Critical couplings of the tail 1/r⁶ with interior 3 in four dimensions, from Birman–Schwinger traces

In the continuum in four dimensions, H = −∇² − g v(r) (ħ = 1, mass ½), with v(r) = 3 for r < 1 and v(r) = 1/r⁶ beyond. Bound states with ℓ = 0 appear at couplings g₁ < g₂ < …. Bound the first two from the sums Tₙ = Σⱼ gⱼ⁻ⁿ, then repeat for ℓ = 1 and for ℓ = 2.

Bounds are rounded outwards (lower ones down, upper ones up). Percentages come from the printed numbers.

At zero energy and r < 1 the radial function is f, with f″ + 3f′/r = −g v f and f(0) = 1, and for r > 1 the decaying radial function is h/r², with h″ − h′/r = −g v h and h(∞) = 1. They match when the Jost function D(g) = f h + (f′h − f h′)/2, at r = 1, vanishes. In f = Σ(−g)ⁿfₙ and h = Σ(−g)ⁿhₙ, each order multiplies by v and then turns r^p into r^(p+2)/((p + 2)(p + 4)) inside, and r^(−p) into r^(2−p)/((p − 2)p) outside. With D = Σ(−g)ⁿdₙ:

f₁ = 3r²/8 and h₁ = 1/(24r⁴), so at r = 1, f₁ = 3/8, f₁′ = 3/4, h₁′ = −1/6
d₁ = 3/4 + 1/8 = 7/8 = 0.875
f₂ = 3r⁴/64 and h₂ = 1/(1920r⁸), so at r = 1, f₂ = 3/64, f₂′ = 3/16, h₂′ = −1/240
d₂ = 9/64 + 1/16 + 1/384 = 79/384 ≈ 0.2057292
f₃ = 3r⁶/1024 and h₃ = 1/(322560r¹²), so at r = 1, f₃ = 3/1024, f₃′ = 9/512, h₃′ = −1/26880
d₃ = 3/256 + 5/512 + 3/2560 + 1/46080 = 209/9216 ≈ 0.02267795
d₄ = 15091/10321920, d₅ = 230677/3715891200, d₆ ≈ 1.870321×10⁻⁶

Decimals are shown rounded, and later steps use unrounded values. D is the determinant Π(1 − g/gⱼ) of a positive kernel, so T₁ = d₁, T₂ = d₁T₁ − 2d₂, and so on by Newton's identities:

T₂ = 49/64 − 79/192 = 17/48 ≈ 0.35416667
T₃ = 119/384 − 553/3072 + 209/3072 = 19/96 ≈ 0.19791667
T₄ = 133/768 − 1343/18432 + 1463/73728 − 15091/2580480 = 147487/1290240 ≈ 0.11430974
T₅ ≈ 0.066366679, T₆ ≈ 0.038567634

Positivity means Tₙ^(−1/n) < g₁ < Tₙ₋₁/Tₙ. By Bonferroni's inequalities, the first zero of D cut off at order n is a lower bound for odd n and an upper one for even n. A validated node count gives 1.72041487 < g₁ < 1.72041488, and brackets give each printed bound's relative error, from the middle of that interval.

n | Tₙ^(−1/n) | Tₙ₋₁/Tₙ | zero at order n
1 | 1.14 (34%) | none | 1.14 (34%)
2 | 1.680 (2.3%) | 2.48 (44%) | none
3 | 1.7159 (0.26%) | 1.790 (4.0%) | 1.688 (1.9%)
4 | 1.71980 (0.036%) | 1.732 (0.67%) | 1.7231 (0.16%)
5 | 1.720322 (0.0054%) | 1.7224 (0.12%) | 1.72027 (0.0084%)
6 | 1.720400 (0.00086%) | 1.72079 (0.022%) | 1.7204203 (0.00032%)

Four traces also define a 2×2 Ritz problem, (T₁ − gT₂)(T₃ − gT₄) = (T₂ − gT₃)², or g² − (1853334/81359)g + 2956800/81359 = 0. Its roots G₁ ≈ 1.726204 and G₂ ≈ 21.054 give g₁ ≤ 1.7263, 2.0 times closer than T₃/T₄, and g₂ ≤ 21.1. Taking G₂⁻⁴ ≈ 5.09×10⁻⁶ out of T₄ raises that trace's bound from 1.719804 to g₁ ≥ 1.719824, which removes 3.3% of its error. Taking G₁⁻² ≈ 0.33560 out of T₂ gives g₂ ≥ 7.33, which is 18% below the node count's g₂ ≈ 8.9436.

For ℓ = 1, the divisors are (p + 2)(p + 6) and (p − 2)(p + 2), and D = f h + (f′h − f h′)/4:
f₁ = r²/4 and h₁ = 1/(32r⁴), so at r = 1, f₁ = 1/4, f₁′ = 1/2, h₁′ = −1/8
d₁ = 3/8 + 1/16 = 7/16 = 0.4375
f₂ = 3r⁴/128 and h₂ = 1/(3072r⁸), so at r = 1, f₂ = 3/128, f₂′ = 3/32, h₂′ = −1/384
d₂ = 3/64 + 5/256 + 1/1024 = 69/1024 ≈ 0.06738281
f₃ = 3r⁶/2560 and h₃ = 1/(589824r¹²), so at r = 1, f₃ = 3/2560, f₃′ = 9/1280, h₃′ = −1/49152
d₃ = 3/1024 + 9/4096 + 7/24576 + 1/147456 = 799/147456 ≈ 0.005418566
d₄ = 51053/188743680
T₂ = 49/256 − 69/512 = 29/512 ≈ 0.05664063
T₃ = 203/8192 − 483/16384 + 799/49152 = 71/6144 ≈ 0.01155599
T₄ = 497/98304 − 2001/524288 + 5593/2359296 − 51053/47185920 = 13253/5242880 ≈ 0.002527809
Then g² − 46.84388g + 191.7418 = 0, so 4.4599 ≤ g₁ ≤ 4.532 and, from T₂, 11.2 ≤ g₂ ≤ 42.4.

For ℓ = 2, the divisors are (p + 2)(p + 8) and (p − 2)(p + 4), and D = f h + (f′h − f h′)/6:
f₁ = 3r²/16 and h₁ = 1/(40r⁴), so at r = 1, f₁ = 3/16, f₁′ = 3/8, h₁′ = −1/10
d₁ = 1/4 + 1/24 = 7/24 ≈ 0.2916667
f₂ = 9r⁴/640 and h₂ = 1/(4480r⁸), so at r = 1, f₂ = 9/640, f₂′ = 9/160, h₂′ = −1/560
d₂ = 3/128 + 3/320 + 1/1920 = 1/30 ≈ 0.03333333
f₃ = 3r⁶/5120 and h₃ = 1/(967680r¹²), so at r = 1, f₃ = 3/5120, f₃′ = 9/2560, h₃′ = −1/80640
d₃ = 3/2560 + 21/25600 + 1/8960 + 1/322560 = 1699/806400 ≈ 0.002106895
d₄ = 39833/464486400
T₂ = 49/576 − 1/15 = 53/2880 ≈ 0.01840278
T₃ = 371/69120 − 7/720 + 1699/268800 = 1189/604800 ≈ 0.001965939
T₄ = 1189/2073600 − 53/86400 + 1699/2764800 − 39833/116121600 = 8959/38707200 ≈ 0.0002314556
Then g² − 79.41282g + 595.0081 = 0, so 8.107 ≤ g₁ ≤ 8.38 and, from T₃, 15.5 ≤ g₂ ≤ 71.1.

In these two cases node counts give g₁ ≈ 4.4696 and 8.1515, and g₂ ≈ 14.824 and 21.710, so g₂/g₁ goes from 5.20 to 3.32 and 2.66. Bargmann's 1/T₁ now falls short of g₁ by 49% and 58%, and T₂^(−1/2) by 6.0% and 9.6%. These intervals don't order the second ℓ = 0 level and the first ℓ = 2 level, which the node count puts at g ≈ 8.9436 and 8.1515.